Entropy of a four-state model with exclusions up to second neighbours on the square lattice

Each site of the infinite square lattice is in one of the states a, b, c, d. Horizontal, vertical and diagonal neighbours may not form the pairs bd or cc, in either order. All allowed configurations have weight 1. Bound κ = lim Z^(1/N), where Z sums these weights on a rectangle of N sites with free boundaries. The entropy per site is ln κ.

Bounds are rounded outwards (lower ones down, upper ones up). Gaps and percentages come from the printed numbers.

Let λₙ and μₙ be the growth factors of Z per row on an open strip and on a cylinder, with rows of n sites. Building Z column by column instead uses a matrix S that is symmetric, because the weights are mirror symmetric. Rayleigh's principle for S, with half of a strip as trial vector, gives κ^(n−m) ≥ λₙ/λₘ for odd m < n, and tr Sⁿ gives κⁿ ≤ μₙ for even n (Calkin–Wilf).

Each growth factor is the top eigenvalue of a transfer matrix T. Rows equivalent under spatial symmetry or exchanging b with d form one class, as do those joined by a slash, which continue alike. Entry (i, j) sums the weights of all rows of class j that can follow one of class i. Rows that are forbidden, or that nothing can follow, are left out.

Strip of 1, on a, b, c: T = [1 2 1; 1 1 1; 1 2 0] has the characteristic factor x² − 3x − 1, so λ₁ = (3 + √13)/2 ≈ 3.3028.
Strip of 2, on aa, ab/bb, ac, bc: T = [1 6 2 4; 1 3 2 2; 1 6 0 0; 1 3 0 0] maps (8, 5, 5, 3) to (60, 39, 38, 23), so 60/8 ≤ λ₂ ≤ 39/5. Numerically, λ₂ ≈ 7.6884. Closing it changes nothing, so μ₂ = λ₂.
Strip of 3, on aaa, aab, aac, aba/abb/bab/bbb, abc/bbc, aca/cac, acb, bac, bad, bcb/cbc, bcd: T = [1 4 2 10 8 2 4 4 2 4 2; 1 3 2 5 4 2 3 3 1 2 1; 1 4 1 10 4 0 0 2 2 0 0; 1 2 2 5 4 2 2 2 0 2 0; 1 2 1 5 2 0 0 1 0 0 0; 1 4 0 10 0 0 0 0 2 0 0; 1 3 0 5 0 0 0 0 1 0 0; 1 3 1 5 2 0 0 2 1 0 0; 1 2 2 0 0 2 2 2 1 0 1; 1 2 0 5 0 0 0 0 0 0 0; 1 2 0 0 0 0 0 0 1 0 0] maps (50, 33, 33, 28, 18, 26, 16, 22, 17, 13, 7) to (976, 643, 645, 548, 347, 496, 306, 419, 334, 256, 133), so 133/7 ≤ λ₃ ≤ 256/13. Numerically, λ₃ ≈ 19.438.
Cylinder of 3, on aaa, aab/abb/bbb, aac, abc/bbc: T = [1 14 3 18; 1 7 3 9; 1 14 0 0; 1 7 0 0] maps (52, 30, 29, 16) to (847, 493, 472, 262), so 472/29 ≤ μ₃ ≤ 493/30. Numerically, μ₃ ≈ 16.386.
Cylinder of 4, on aaaa, aaab, aaac, aabb/abab/abbb/bbbb, aabc, abac, abad, abbc/abcb/bbbc, abcd, acac, acbc, bcbc, bcdc: T = [1 8 4 22 16 8 4 32 8 2 8 4 4; 1 5 4 11 10 5 1 16 2 2 5 2 1; 1 8 1 22 4 2 4 8 2 0 0 0 0; 1 4 4 11 8 4 0 16 0 2 4 2 0; 1 5 1 11 3 1 1 4 1 0 0 0 0; 1 5 1 11 2 2 1 4 0 0 0 0 0; 1 2 4 0 4 2 1 0 2 2 2 0 1; 1 4 1 11 2 1 0 4 0 0 0 0 0; 1 2 1 0 2 0 1 0 1 0 0 0 0; 1 8 0 22 0 0 4 0 0 0 0 0 0; 1 5 0 11 0 0 1 0 0 0 0 0 0; 1 4 0 11 0 0 0 0 0 0 0 0 0; 1 2 0 0 0 0 1 0 0 0 0 0 0] maps (263, 153, 146, 139, 82, 82, 51, 75, 23, 115, 63, 58, 15) to (10911, 6344, 6033, 5770, 3405, 3382, 2113, 3096, 953, 4749, 2608, 2404, 620), so 3382/82 ≤ μ₄ ≤ 3405/82. Numerically, μ₄ ≈ 41.434.

Each eigenvalue lies between a Rayleigh quotient and the largest ratio (Tv)ᵢ/vᵢ of a positive vector (Collatz–Wielandt), and what follows uses those enclosures unrounded, or the exact values. The table takes the best m, and gives the least gap so far in ln κ over the entropy, Δ ≈ 0.91 per site. The time at n = 5 includes finding μ₅.
n | m | κ ≥ | κ ≤ | gap/Δ | time
2 | 1 | 2.3278 | 2.7728 | 19% | <0.01 s
3 | 1 | 2.4259 | – | 15% | <0.01 s
4 | 3 | 2.4714 | 2.5372 | 2.9% | <0.01 s
5 | 3 | 2.4831 | – | 2.4% | 0.02 s
6 | 5 | 2.4866 | 2.5082 | 0.95% | 0.07 s
7 | 5 | 2.4888 | – | 0.85% | 0.07 s
8 | 7 | 2.4896 | 2.4998 | 0.45% | 2 s
9 | 7 | 2.4901 | – | 0.43% | 2 s

Parity matters here: λ₃/λ₂ = 2.528 exceeds κ.

Altogether 2.4901 ≤ κ ≤ 2.4998, so 0.9123 ≤ ln κ ≤ 0.9163. Averaging each interaction independently, like Pauling, gives κ ≈ 4 × (13/16)² × 169/256 = 1.7432, whose logarithm lies 39% of Δ below the lower bound.